A one-dimensional mixture of three Bose gases with contact repulsion

Spinless particles fill an infinite line, with ħ = 1, total density 1 and pair potentials λc δ(x − x′). We bound the ground-state energy per particle, E, at λ = 0.05, 0.2, 0.5 and 5.

Species | Density | Mass | c with A | c with B | c with C
A (boson) | 0.1 | 1 | 4 | 1 | 0
B (boson) | 0.8 | 5 | 1 | 2 | 1
C (boson) | 0.1 | 2 | 0 | 1 | 5

Bounds on E and e(γ) are rounded outwards (lower ones down, upper ones up). Gaps come from the printed numbers.

A Lieb–Liniger gas of density n, inverse mass μ and coupling g has the energy density μn³e(γ)/2, with γ = g/(μn). Here e rises from γ at weak coupling to π²/3, and is enclosed from its integral equation, at the unrounded γ. The lowest state of any symmetry is bosonic, so this is a lower bound for any set of species that share μ and g. Split H into such pieces, where the μ's of those that hold a species add to at most its 1/mass, and the g's of those that hold a pair to at most its λc. The pieces' energies add to a lower bound.

λ | Piece | n | μ | g | γ | e(γ) ≥ | Energy
0.05 | AB | 0.9 | 0.1 | 0.05 | 0.556 | 0.3995 | 0.014562
0.05 | BC | 0.9 | 0.099 | 0.05 | 0.561 | 0.4029 | 0.014539
0.05 | A | 0.1 | 0.9 | 0.15 | 1.67 | 0.9283 | 0.000418
0.05 | C | 0.1 | 0.401 | 0.2 | 4.99 | 1.766 | 0.000354
So E ≥ 0.02987.
0.2 | AB | 0.9 | 0.1 | 0.2 | 2.22 | 1.12495 | 0.041004
0.2 | BC | 0.9 | 0.0976 | 0.2 | 2.28 | 1.14258 | 0.040648
0.2 | A | 0.1 | 0.9 | 0.6 | 6.67 | 2.00356 | 0.000902
0.2 | C | 0.1 | 0.4024 | 0.8 | 19.9 | 2.72126 | 0.000548
So E ≥ 0.0831.
0.5 | AB | 0.9 | 0.1 | 0.5 | 5.56 | 1.8556 | 0.06764
0.5 | BC | 0.9 | 0.098 | 0.5 | 5.67 | 1.8722 | 0.06688
0.5 | A | 0.1 | 0.9 | 1.5 | 16.7 | 2.6308 | 0.00118
0.5 | C | 0.1 | 0.402 | 2 | 49.8 | 3.0409 | 0.00061
So E ≥ 0.1363.
5 | AB | 0.9 | 0.1 | 5 | 55.6 | 3.065 | 0.1117
5 | BC | 0.9 | 0.098 | 5 | 56.7 | 3.069 | 0.1096
5 | A | 0.1 | 0.9 | 15 | 167 | 3.212 | 0.0014
5 | C | 0.1 | 0.402 | 20 | 498 | 3.263 | 0.0007
So E ≥ 0.223.

From above, a group of species shares one Lieb–Liniger wavefunction, with μ averaged over its particles and g over its pairs. Groups that overlap are independent, and add the mean field λc n n′ for each two of their species. Separate domains divide the line; n is then the density inside one, and its energy is weighted by its share.

λ | Group | Domain (share) | n | μ | g | γ | e(γ) ≤ | Energy
0.05 | A | 1 (1) | 0.1 | 1 | 0.2 | 2.00 | 1.051 | 0.000526
0.05 | B | 1 (1) | 0.8 | 0.2 | 0.1 | 0.625 | 0.4404 | 0.022548
0.05 | C | 1 (1) | 0.1 | 0.5 | 0.25 | 5.00 | 1.769 | 0.000442
Mean field adds 0.008000, so E ≤ 0.03152.
0.2 | A | 1 (1) | 0.1 | 1 | 0.8 | 8.00 | 2.147 | 0.00107
0.2 | B | 1 (1) | 0.8 | 0.2 | 0.4 | 2.50 | 1.212 | 0.06205
0.2 | C | 1 (1) | 0.1 | 0.5 | 1 | 20.0 | 2.725 | 0.00068
Mean field adds 0.03200, so E ≤ 0.0958.
0.5 | A | 1 (0.2) | 0.5 | 1 | 2 | 4.00 | 1.585 | 0.01981
0.5 | C | 1 (0.2) | 0.5 | 0.5 | 2.5 | 10.0 | 2.311 | 0.01444
0.5 | B | 2 (0.8) | 1 | 0.2 | 1 | 5.00 | 1.769 | 0.14152
So E ≤ 0.1758.
5 | A | 1 (0.2) | 0.5 | 1 | 20 | 40.0 | 2.985 | 0.0373
5 | C | 1 (0.2) | 0.5 | 0.5 | 25 | 100 | 3.163 | 0.0198
5 | B | 2 (0.8) | 1 | 0.2 | 10 | 50.0 | 3.043 | 0.2434
So E ≤ 0.301.

Method | λ = 0.05 | λ = 0.2 | λ = 0.5 | λ = 5
E ≥, pieces of one species (0.02 s per λ) | 0.02350 | 0.0637 | 0.1020 | 0.160
E ≥, pieces of up to two species (0.04 s) | 0.02987 | 0.0831 | 0.1363 | 0.223
E ≥, pieces of up to three species (0.04 s) | 0.02987 | 0.0831 | 0.1363 | 0.223
E ≤, all independent | 0.03152 | 0.0958 | 0.1821 | 0.961
E ≤, one group | 0.03364 | 0.1059 | 0.1981 | 0.443
E ≤, all apart | 0.04488 | 0.1310 | 0.2252 | 0.408
E ≤, best grouping | 0.03152 | 0.0958 | 0.1758 | 0.301
best gap/upper bound | 5.2% | 13% | 22% | 26%